Free energy of a mixed-spin Heisenberg cluster of five sites

Quantum spins a, b, c, d of size 1 and e of size 3/2 have H = ΣJ S·S′ = a·e + b·e + c·e + d·e + 2 (b·c + b·d + c·d). With ħ and Boltzmann's constant 1, bound F = −T ln Z at T = 4.

Bounds are rounded outwards (lower ones down, upper ones up), and the gaps between them come from the printed numbers.

There are 3⁴ × 4 = 324 states. With X = S(S + 1) = 2 and 15/4, the means mₙ of Hⁿ over them are m₁ = 0, m₂ = ΣJ²XX′/3 = (4×2×(15/4) + 3×4×2²)/3 = 26 and, with four triangles, bcd, bce, bde and cde, m₃ = (2/3)ΣΠ(JX) − ΣJ³XX′/6 = (2/3)(64 + 3×30) − 126/6 = 245/3. Exact integer traces give the next ones as 10991/6, 152525/12, 4532479/24, 254006375/144.

Adding angular momenta, e·(a + b + c + d) ≥ −15/2 and 2 (b·c + b·d + c·d) ≥ −6, so H ≥ −27/2. Parallel spins give the ceiling 12.

Z/324 is the mean over the spectrum of φ(x) = exp(−(1/4)x), whose derivatives alternate in sign. A Gauss, Radau or Lobatto rule replaces the spectrum by a few weighted nodes with the same first K moments. It fixes none, one or both of those two ends as nodes, and the others are the roots of an orthogonal polynomial. By Hermite's remainder it overestimates Z if it has a node at −27/2, and otherwise underestimates it.
K = 2: Radau gives (104/833) φ(−27/2) + (729/833) φ(52/27) ≈ 3.649 + 0.541, so F ≥ −28.854.
   Radau gives (72/85) φ(−13/6) + (13/85) φ(12) ≈ 1.4560 + 0.0076, so F ≤ −24.646.
K = 3: Lobatto gives 0.04774 φ(−27/2) + 0.8367 φ(−181/204) + 0.1156 φ(12) ≈ 1.395 + 1.044 + 0.006, so F ≥ −26.700.
   Gauss, from the roots of 78x² − 245x − 2028, gives 0.64718 φ(−3.7649) + 0.3528 φ(6.906) ≈ 1.6588 + 0.0628, so F ≤ −25.295.
K = 4: Radau, from the roots of 18594x² − 102111x − 399268, gives 0.01927 φ(−27/2) + 0.71619 φ(−2.6405) + 0.2645 φ(8.132) ≈ 0.5632 + 1.3859 + 0.0346, so F ≥ −25.863.
   Radau, from the roots of 4698x² + 9525x − 69538, gives 0.45542 φ(−4.9923) + 0.47164 φ(2.9649) + 0.07294 φ(12) ≈ 1.5865 + 0.2248 + 0.0036, so F ≤ −25.507.
K = 5: Lobatto, from the roots of 263234x² + 27545x − 4345374, gives 0.007045 φ(−27/2) + 0.54202 φ(−4.1156) + 0.3862 φ(4.011) + 0.06474 φ(12) ≈ 0.2059 + 1.5166 + 0.1417 + 0.0032, so F ≥ −25.622.
   Gauss, from the roots of x³ − 5.3744x² − 53.574x + 58.067, gives 0.33855 φ(−5.7343) + 0.5210 φ(1.002) + 0.1404 φ(10.11) ≈ 1.4198 + 0.4056 + 0.0112, so F ≤ −25.554.
K = 6: Radau, from the roots of x³ − 7.630x² − 41.19x + 106.5, gives 0.0032025 φ(−27/2) + 0.4251 φ(−4.970) + 0.45494 φ(2.027) + 0.11672 φ(10.57) ≈ 0.0936 + 1.4727 + 0.2741 + 0.0083, so F ≥ −25.581.
   Radau, from the roots of x³ + 1.190270x² − 40.26462x − 39.10047, gives 0.227929 φ(−6.47568) + 0.506753 φ(−0.965889) + 0.2119 φ(6.251) + 0.05338 φ(12) ≈ 1.15050 + 0.64516 + 0.04441 + 0.00266, so F ≤ −25.567.

Twenty traces took 0.03 s. Gaps are relative to −T ln 324 − F, which is 2.45 at the last row's midpoint.
K | F ≥ | F ≤ | gap
6 | −25.581 | −25.567 | 0.57%
7 | −25.5721 | −25.5701 | 0.082%
8 | −25.57079 | −25.57050 | 0.012%
9 | −25.570596 | −25.570561 | 0.0014%
10 | −25.5705746 | −25.5705701 | 0.00018%
11 | −25.57057118 | −25.57057081 | 1.5×10⁻⁵%
For the lower bound at K = 6, the bond-by-bond floor −22 gives −25.601, and the floor −8.51 from a certified diagonalization gives −25.574.

The susceptibility has χT = tr M²e^(−H/T)/Z, with M = ΣSᶻ. The same rules bound that trace, on the spectrum weighted by M², and it is divided by the opposite bound on Z. The mean of M² over all states is ΣX/3 = 47/12, that of M²H is (2/9)ΣJXX′ = 12, and higher powers of H give 2653/18, 44807/36, 1036117/72, 66072109/432. With K = 12:
T | F ≥ | F ≤ | χT ≥ | χT ≤
16 | −93.251 | −93.250 | 3.254 | 3.255
8 | −47.657 | −47.656 | 2.748 | 2.749
4 | −25.571 | −25.570 | 2.062 | 2.063
2 | −15.401 | −15.400 | 1.322 | 1.323
1 | −11.18 | −11.15 | 0.68 | 0.73